A moment hierarchy for spins 7/2 on a snub cube

All 24 sites have spin s = 7/2. H = Σ J Sᵢ·Sⱼ over 60 bonds:
J = 1 on the path 1–2–…–24, 1–3, 1–4, 1–5, 1–9, 2–9, 2–10, 2–15, 3–16, 3–17, 4–6, 4–17, 5–7, 5–8, 6–23, 6–24, 7–12, 7–24, 8–11, 8–12, 9–11, 10–14, 10–15, 11–13, 12–21, 13–20, 13–21, 14–19, 14–20, 15–19, 16–18, 16–19, 17–23, 18–22, 18–23, 20–22, 21–24, 22–24
It has 4.7×10²¹ states and 24 site symmetries. Enclose its ground-state energy E₀.

Bounds are rounded outwards (lower ones down, upper ones up), and μ is rounded up. Gaps and percentages come from the printed bounds.

Luttinger–Tisza. The matrix J has det(x − J) = (x + 1)⁴(x − 5)(x² − 2x − 6)³(x² + 2x − 2)²(x³ + x² − 4x − 2)³. Its lowest eigenvalue is about −2.7321 (2-fold), so J + μ ⪰ 0 for μ = 2.733. Then H + ½Σ μSᵢ² is a sum of squares, and E₀ ≥ −½Σ μ s(s+1) = −½(24×2.733×15.75) ≥ −516.54. With s² instead, unentangled states have ⟨H⟩ ≥ −401.76.

Or split H into solvable pieces and their symmetry images, and add up the minima. S(A) sums the spins on the sites A:
  0.5 S(1,8)·S(5,9) ≥ −0.5×7×(7 + 1) = −28 [6 images]
  0.25 S(1,2,3)² ≥ 0.25×(1/2)×(3/2) = 0.1875 [24 images]
  0.25 S(1,3,4)² ≥ 0.25×(1/2)×(3/2) = 0.1875 [8 images]
Pairs in several pieces get their full J: 2×0.5 = 1 on 1–2, 1–3, 1–5 (and pairs equivalent by symmetry). Subtract the squares' s(s+1) terms, 24×15.75 = 378. So E₀ ≥ −6×28 + 24×0.1875 + 8×0.1875 − 378 = −540. Luttinger–Tisza's optimum would make 0.25 S(1,3,4)² ≈ 0.00, below its minimum.

Matrix-product states of spin 0 keeping 10, 30, 100 and 300 multiplets (350 s) certify E₀ ≤ −382.04, −419.21, −428.52 and −432.11. From below, minimize ⟨H⟩ over moments that obey ⟨O†O⟩ ≥ 0 for O in a growing span of operators, and two commutator conditions that any ground state meets. Quadratics are Sᵢ·Sⱼ, Sᵢ×Sⱼ and the symmetric traceless tensors SᵢᵃSⱼᵇ (also with i = j). Gaps are relative to the best trial energy, −432.11:
  the identity and the 24 spins, which is Luttinger–Tisza with the best μ (16 moments, <0.1 s): E₀ ≥ −516.36, gap 19%
  + quadratics on the 60 bonds (311 moments, 0.3 s): E₀ ≥ −442.10, gap 2.3%
  + quadratics on 156 pairs within distance 2 (1250 moments, 5 s): E₀ ≥ −438.83, gap 1.6%
  + quadratics on all 276 pairs (1689 moments, 18 s): E₀ ≥ −437.86, gap 1.3%
  + ⟨[H, Sᵢ·Sⱼ×Sₖ]⟩ = 0 (1689 moments, 18 s): E₀ ≥ −437.75, gap 1.3%
  + ⟨[O†, [H, O]]⟩ ≥ 0 (1689 moments, 63 s): E₀ ≥ −437.24, gap 1.2%
So −18.219 ≤ E₀/24 ≤ −18.004. Entanglement gains at least −401.76 + 432.11 = 30.35, and the enclosure's width, 5.13, is 17% of that.

The quadratics gain 78.5 in reaching −437.86. That bound falls to −446.47 (11% of the gain lost) without Sᵢ·Sⱼ, falls to −502.25 (82% of the gain lost) without Sᵢ×Sⱼ and barely changes without the tensors.

Uncertified mean ⟨Sᵢ·Sⱼ⟩ in the last relaxation (trial state in brackets), for 168 of the 276 pairs:
  distance 1: −0.27 (−0.08) on 12 pairs like 1–2, −6.55 (−6.55) on 24 pairs like 1–3, −11.53 (−11.41) on 24 pairs like 1–5
  distance 2: 10.12 (10.12) on 12 pairs like 1–6, 0.20 (0.19) on 24 pairs like 1–7, 11.81 (11.82) on 12 pairs like 1–8, 9.89 (9.96) on 24 pairs like 1–10
  distance 3: −5.83 (−5.85) on 24 pairs like 1–12
  distance 4: −9.47 (−9.78) on 12 pairs like 1–20
The pieces' gap of 25% arises as the trial state's unrounded correlations give 0.5 S(1,8)·S(5,9) ≈ −22.8 against −28, 0.25 S(1,2,3)² ≈ 2.8 against 0.1875 and 0.25 S(1,3,4)² ≈ 2.0 against 0.1875.

With ⟨H⟩ at most the trial energy, quadratics and commutators certify that in any ground state ⟨Sᵢ·Sⱼ⟩, averaged over the 12 pairs like 1–2, is in [−1.8, 1.23], which leaves its sign open. Likewise S(S+1) ≤ 32.1, so the total spin is at most 5.